Zero-point isotope shift between ²⁰⁸Pb²⁸Si and ²⁰⁸Pb²⁹Si

The ³Σ⁻ state of ²⁰⁸Pb²⁸Si, not rotating and with electron spin ignored, is modelled in cm⁻¹ on the whole line by

H = −0.984399 d²/dx² + V, V = 25420y² + 1000y³ + 1300y⁴ − 500y⁵, y = 1 − e⁻ˣ < 1.

Here x = 1.2(r − 2.592) for a bond length r in Å, and the reduced mass 24.6597 u gives the kinetic coefficient K = 0.984399. V was fitted to CCSD(T)/def2-TZVPP energies from 2.35 to 2.98 Å (rms error 1 cm⁻¹ about its unrounded minimum) and made to keep a single well outside that range; the rounded numbers define H.

For ²⁰⁸Pb²⁹Si (reduced mass 25.433 u) V is the same and K = 0.954468. With E(K) the lowest eigenvalue, bound Δ = E(0.984399) − E(0.954468), and the rms spread of r in ²⁰⁸Pb²⁸Si. All claims are about this model, not about experiment.

Bounds, including derived ones and any figure marked "at least", are rounded outwards (lower ones down, upper ones up). Percentages of Δ come from the printed bounds, and ⟨V⟩ is the printed upper bound less the kinetic energy.

Sturm's theorem gives V ≥ 25262(y + 8×10⁻⁵)² − 0.028, a Morse curve, so at each K used below

E(K) ≥ 1.00008√(25262K) − K/4 − 0.028.

This is 157.434 for ²⁰⁸Pb²⁸Si and 155.025 for ²⁰⁸Pb²⁹Si. The state exp(−px − be⁻ˣ) has kinetic energy Kp/2. For ²⁰⁸Pb²⁸Si, p = 160.33 and b = 160.8 give 78.914346 and ⟨V⟩ ≈ 79.074081, so E ≤ 157.988427, with energy variance 0.1741. For ²⁰⁸Pb²⁹Si, p = 162.83 and b = 163.3 give 77.708012 and ⟨V⟩ ≈ 77.863037, so E ≤ 155.571049, with energy variance 0.1663. From V ≥ 25200y², the next levels are at least 470.2 and 463.1. Temple's inequality subtracts 0.1741/312.21 and 0.1663/307.53, leaving the lower bounds 157.987868 and 155.570507.

Subtracting gives 1.8 ≤ Δ ≤ 3.0 with the Morse bound. But H is linear in K, so E(K) is concave, and the slope Δ/0.029931 lies between those of chords reaching a distance h further out on either side, to fictitious masses. Errors in E are then multiplied by 0.029931/h, while curvature costs more as h grows. With h = 0.1, the Morse formula gives E(1.084399) ≥ 165.225 and E(0.854468) ≥ 146.69, so

(165.225 − 157.988427)/0.1 ≤ Δ/0.029931 ≤ (155.571049 − 146.69)/0.1, or 2.16 ≤ Δ ≤ 2.66.

The table repeats this with three grades of bound on E, each also calculated at the fictitious masses. The last multiplies the trial state by a sextic in y (4 ms per mass), which gives [157.9882413, 157.9882414] and [155.5708692, 155.5708693] for the two real ones.

Δ from | Morse | Temple | Temple, 7 functions
subtraction | [1.8, 3.0] | [2.4168, 2.4180] | [2.4173720, 2.4173722]
h = 0.5 | [2.11, 2.91] | [2.15, 2.89] | [2.15, 2.89]
h = 0.1 | [2.16, 2.66] | [2.34, 2.51] | [2.34, 2.51]
h = 0.04 | [1.95, 2.87] | [2.374, 2.463] | [2.374, 2.463]
h = 0.01 | [0.7, 4.1] | [2.391, 2.445] | [2.392, 2.443]
h = 0.002 | [−6, 11] | [2.389, 2.446] | [2.397, 2.438]

With the Morse bound, chords at h = 0.1 narrow the width from 50% of Δ to 21%. With Temple's, subtraction (0.050% of Δ) beats the best chords (2.2%, at h = 0.01). With 7 functions, subtraction (8.3×10⁻⁶% of Δ) beats the best chords (1.7%, at h = 0.002). The table's best ends give 2.4173720 ≤ Δ ≤ 2.4173722 cm⁻¹. The harmonic rule √25420·(√0.984399 − √0.954468) = 2.42344 is too high by at least 0.0060; less the Morse term 0.029931/4 it is 2.41596, too low by at least 0.0014.

The slope dE/dK is ⟨−d²/dx²⟩. Chords to K = 0.984399 ± 0.001, with 11 functions, put it between 80.124 and 80.166, so Heisenberg's inequality gives Var x ≥ 1/(4·80.166). In the other direction, the sum rule Σₙ(Eₙ − E₀)|x₀ₙ|² = 0.984399 gives Var x ≤ 0.984399/(E₁ − E₀). From V ≥ 25300(y + 0.0004)² − 1, E₂ ≥ 782, and Lehmann's method with 10 functions proves E₁ − E₀ ≥ 314.666. Dividing by the scale 1.2 Å⁻¹, the rms spread of r in ²⁰⁸Pb²⁸Si lies in [4.6536, 4.6611] pm. A grid solution has 4.6576 pm, with 0.29% of the sum rule beyond n = 1 (both uncertified). The harmonic value 4.64839 pm is too low by at least 0.0052 pm.

Gaps and ratios use the printed bounds unless stated. Intermediate decimals and uncertified values are each rounded from full precision.